Be³⁺ in a spherical cavity with a harmonic potential: Temple and Lehmann bounds

In atomic units, H = −½∇² − 4/r + ½r² acts in the 3D continuum region r < 1, with ψ = 0 at r = 1. Enclose E, the lowest level with ℓ = 3. Levels are counted within that sector.

Bounds, including intermediate ones, are rounded outwards (lower ones down, upper ones up). Gaps and percentages come from the printed numbers.

If E < ρ ≤ E₂, the second level, then (H − E)(H − ρ) ≥ 0. That gives Temple's E ≥ ⟨H⟩ − variance/(ρ − ⟨H⟩) whenever ⟨H⟩ < ρ. The term ½r² is at least 0. Removing the wall at r = 1 lowers every level, to the Coulomb level n = 3 + 2 = 5, so E₂ ≥ −4²/(2·5²) = −0.3200. A share 0.096 of the kinetic energy holds −4/r above its level n = 4, −0.5/0.096. The other 0.904 sees the empty cavity, whose second level exceeds 54.25, so E₂ ≥ 0.904·54.25 − 0.5/0.096 ≥ 43.83. The tangent 4/r ≤ (27/32)/r² + 128/27 turns the empty cavity's Bessel order 7/2 into 13/4. That function's second positive zero exceeds 10.09, so E₂ ≥ 10.09²/2 − 128/27 ≥ 46.16. Rounding down, take ρ = 46.

Put r = x and write the radial function as r³ f(x). On 0 < x < 1,
  Hf = [−x f″ − 8f′ − (8 − x³)f]/(2x).
The measure is x⁸ dx, and f needs f(1) = 0. The first three basis functions are
  f₁ = 1 − x,  Hf₁ = 4 + ½x² − ½x³
  f₂ = x − x²,  Hf₂ = −4/x + 5 + 4x + ½x³ − ½x⁴
  f₃ = x² − x³,  Hf₃ = −9 + 11x + 4x² + ½x⁴ − ½x⁵
i, j | ⟨fᵢ, fⱼ⟩ | ⟨fᵢ, Hfⱼ⟩ | ⟨Hfᵢ, Hfⱼ⟩
1, 1 | 1/495 | 1159/25740 | 325813/180180
1, 2 | 1/660 | 4423/120120 | 5329781/2882880
2, 2 | 1/858 | 1427/45045 | 6953429/3500640
1, 3 | 1/858 | 307/10010 | 1022551/544544
2, 3 | 1/1092 | 4397/160160 | 11348653/5445440
3, 3 | 1/1365 | 33427/1361360 | 65133353/29099070

Alone, f₁ has ⟨H⟩ = 1159/52 ≈ 22.29 and variance 398.3. Subtracting 398.3/23.71 ≈ 16.80 gives E ≥ 5.4.
The 2×2 secular equation 7644ε² − 636020ε + 9169655 = 0 has roots 18.556 and 64.651 (rounded up), so E ≤ 18.556. Lehmann's vector, which maximizes the Temple bound, is near
  f = 11f₁ − 9f₂ = 11 − 20x + 9x²,
  Hf = 36/x − 1 − 36x + (11/2)x² − 10x³ + (9/2)x⁴,
with ⟨H⟩ = 13039/700 ≈ 18.6271 and variance 4.029. Subtracting 4.029/27.37 ≈ 0.1472 gives E ≥ 18.479.
The 3×3 secular equation ε³ − 200.1017ε² + 9711.364ε − 117613.0 ≈ 0 has roots 18.532, 47.250 and 134.33 (rounded up), so E ≤ 18.532. Lehmann's vector is near
  f = 9f₁ − 12f₂ + 4f₃ = 9 − 21x + 16x² − 4x³,
  Hf = 48/x − 60 − 4x + (41/2)x² − (21/2)x³ + 8x⁴ − 2x⁵,
with ⟨H⟩ = 225735/12172 ≈ 18.545432 and variance 1.0113. Subtracting 1.0113/27.455 ≈ 0.036835 gives E ≥ 18.5085.

More polynomials close the gap, which is given relative to Δ = E₂ − E ≈ 28.4:
functions | Ritz upper | Temple with Ritz's vector | Lehmann lower | gap/Δ | seconds
1 | 23 | 5 | 5 | 0.63 | 0.001
2 | 18.556 | 18.163 | 18.480 | 0.0027 | 0.004
3 | 18.532 | 18.467 | 18.510 | 7.7e-4 | 0.004
4 | 18.52486 | 18.52066 | 18.52400 | 3.0e-5 | 0.004
6 | 18.5246907 | 18.5246825 | 18.5246880 | 9.5e-8 | 0.007

The lower bound that each floor gives, with three functions (the last is min Hψ/ψ for a polynomial with one node):
floor | ρ | Lehmann
free atom | −0.32 | no bound
shared kinetic energy | 43.83 | 18.5069
inverse-square tangent | 46.16 | 18.5110
local energy | 46.9 | 18.5128
At ρ = 46, raising the lower bound from 18.510 to 18.5246880 closes 67% of the 3-function gap.

Local-energy bounds on the lowest level at four values of ℓ:
ℓ | lower | upper
0 | −7.662 | −7.661
1 | 2.458 | 2.459
2 | 10.148 | 10.149
3 | 18.524 | 18.525
So E lies above the lowest levels of ℓ = 0, 1 and 2.